Weighted Anderson clusters for a spin-½ Heisenberg strip with four sites, one square and one pentagon per cell

Each cell n ∈ ℤ has spins aₙ, bₙ, cₙ and dₙ of length ½ (ħ = 1), and

H = Σₙ [aₙ·bₙ + bₙ·aₙ₊₁ + 0.5 (aₙ·cₙ + cₙ·aₙ₊₁ + cₙ·dₙ) + dₙ·dₙ₊₁].

Bound the ground-state energy per cell, e, by sharing each coupling among its copies in a finite cluster, equally and then optimally.

Gaps come from the printed, rounded bounds.

If the translates of K add up to H, then e is at least K's lowest level. All bounds are verified and rounded outwards. On the consecutive sites d₁, a₂, b₂, c₂, d₂, a₃ (written d₁…a₃), equal shares give

K = a₂·b₂ + b₂·a₃ + (1/2) (a₂·c₂ + c₂·a₃ + c₂·d₂) + d₁·d₂.

The sectors of K begin at −2.283 for total spin 0 (5 multiplets), −1.723 for 1 (9), −0.535 for 2 (5) and 1.125 for 3 (1). The lowest is a root of 512λ³ + 1344λ² + 184λ − 493. So e ≥ −2.283.

On d₁…d₃, equal shares give

K = (1/2) (a₂·b₂ + a₃·b₃ + c₂·a₃ + d₁·d₂ + d₂·d₃) + b₂·a₃ + (1/4) (a₂·c₂ + a₃·c₃ + c₂·d₂ + c₃·d₃).

The sectors of K begin at −1.8691 for total spin ½ (42 multiplets), −1.726 for 3/2 (48), −1.320 for 5/2 (27), −0.450 for 7/2 (8) and 1.125 for 9/2 (1). So e ≥ −1.870.

The lowest multiplet has ⟨a₂·b₂⟩ = −0.44 and ⟨a₃·b₃⟩ = −0.31; ⟨a₂·c₂⟩ = −0.51 and ⟨a₃·c₃⟩ = −0.07; ⟨c₂·d₂⟩ = −0.09 and ⟨c₃·d₃⟩ = −0.62; ⟨d₁·d₂⟩ = −0.62 and ⟨d₂·d₃⟩ = −0.33. To first order, moving part of a positive coupling to a copy with a higher mean raises the level. Optimizing and rounding gives

K = 0.1 a₂·b₂ + 0.9 a₃·b₃ + b₂·a₃ + 0.5 a₃·c₃ + 0.5 c₂·a₃ + 0.4 c₂·d₂ + 0.1 c₃·d₃ + 0.5 d₁·d₂ + 0.5 d₂·d₃.

The sectors of K begin at −1.718 for total spin ½, −1.7261 for 3/2, −1.671 for 5/2, −0.743 for 7/2 and 1.125 for 9/2. So e ≥ −1.727. This cluster's −1.718 in the table below uses the shares before rounding.

Matrix-product states of bond dimension χ give e ≤ −1.353 (χ = 2), −1.532 (χ = 4), −1.577 (χ = 8), −1.589 (χ = 16) and −1.591 (χ = 32 to 48). For 12 of the 28 clusters tried, picked by their results, the table has the lower bound with equal shares, that level's total spin, and the bound with optimized shares. A gap is the distance to −1.591 as a fraction of |e| ≈ 1.591.

cluster | spins | states | equal shares | total spin | gap | optimized | gap | time
d₁…a₃ | 6 | 64 | −2.283 | 0 | 43% | −2.283 | 43% | 0.02 s
b₁…d₂ | 7 | 128 | −1.939 | 3/2 | 22% | −1.939 | 22% | 0.03 s
a₁…d₂ | 8 | 256 | −2.004 | 1 | 26% | −1.930 | 21% | 0.08 s
d₁…d₃ | 9 | 512 | −1.870 | ½ | 18% | −1.718 | 8.0% | 0.1 s
d₁…a₄ | 10 | 1024 | −1.883 | 0 | 18% | −1.707 | 7.3% | 0.2 s
a₁…c₃ | 11 | 2048 | −1.958 | 3/2 | 23% | −1.900 | 19% | 0.4 s
b₁…d₃ | 11 | 2048 | −1.749 | 3/2 | 9.9% | −1.684 | 5.8% | 0.4 s
c₁…a₄ | 11 | 2048 | −1.858 | ½ | 17% | −1.706 | 7.2% | 0.4 s
d₁…b₄ | 11 | 2048 | −1.833 | ½ | 15% | −1.697 | 6.7% | 0.4 s
a₁…d₃ | 12 | 4096 | −1.786 | 1 | 12% | −1.681 | 5.7% | 1 s
d₁…d₄ | 13 | 8192 | −1.762 | 3/2 | 11% | −1.667 | 4.8% | 1 s
c₁…d₄ | 14 | 16384 | −1.735 | 2 | 9.1% | −1.663 | 4.5% | 3 s

So −1.663 ≤ e ≤ −1.591. The lower bound comes from the row c₁…d₄, whose shares are listed below. Optimized, d₁…d₃ already beats the −1.735 of 14 spins with equal shares. The cluster a₁…c₃, which cuts b₀·a₁, c₀·a₁, d₀·d₁ on the left and b₃·a₄, c₃·a₄, c₃·d₃, d₂·d₃ on the right, leaves an optimized gap of 0.309, which is 3.3 times the 0.093 of b₁…d₃, which cuts a₁·b₁, a₁·c₁, d₀·d₁ on the left and b₃·a₄, c₃·a₄, d₃·d₄ on the right. On b₁…d₃ optimizing gains 0.065. With the rest kept equal, reweighting aₙ·bₙ, bₙ·aₙ₊₁ and dₙ·dₙ₊₁ alone recovers 16% of the unrounded gain; aₙ·cₙ, cₙ·aₙ₊₁ and cₙ·dₙ alone, 81% (separate gains need not add up).

On c₁…d₄, the rounded shares below, listed from left to right, prove e ≥ −1.663. At the optimum, some state of the lowest level gives all copies of a term one mean. The means are uncertified.

term | copies' means at equal shares | new shares | common mean at the optimum | trial state
aₙ·bₙ | −0.40, −0.29, −0.40 | 0.09, 0.58, 0.33 | −0.410 | −0.408
bₙ·aₙ₊₁ | −0.51, −0.51 | 0.49, 0.51 | −0.432 | −0.408
aₙ·cₙ | −0.42, −0.26, −0.23 | 0.01, 0.26, 0.23 | −0.282 | −0.278
cₙ·aₙ₊₁ | −0.36, −0.30, −0.25 | 0.03, 0.28, 0.19 | −0.275 | −0.278
cₙ·dₙ | −0.08, −0.05, −0.06, −0.09 | 0.03, 0.16, 0.23, 0.08 | −0.132 | −0.166
dₙ·dₙ₊₁ | −0.66, −0.26, −0.66 | 0.25, 0.5, 0.25 | −0.475 | −0.415

Periodic rings have the uncertified energies per cell −1.4885 for 3 cells (above [−1.663, −1.591]) and −1.6342 for 4 (inside).

With coupling J on aₙ·bₙ, bₙ·aₙ₊₁ and dₙ·dₙ₊₁, the cluster d₁…d₃ has these rounded best shares. The upper bounds use χ ≤ 16.

J | equal-share bound | shares of aₙ·bₙ | aₙ·cₙ | cₙ·dₙ | dₙ·dₙ₊₁ | e ≥ | e ≤
0.25 | −0.905 | 0, 0.25 | 0, 0.5 | 0.25, 0.25 | 0, 0.25 | −0.798 | −0.743
0.5 | −1.207 | 0, 0.5 | 0, 0.5 | 0.3, 0.2 | 0.2, 0.3 | −1.080 | −0.997
1.5 | −2.565 | 0.3, 1.2 | 0, 0.5 | 0.4, 0.1 | 0.7, 0.8 | −2.424 | −2.214
2 | −3.278 | 0.4, 1.6 | 0, 0.5 | 0.4, 0.1 | 1, 1 | −3.147 | −2.853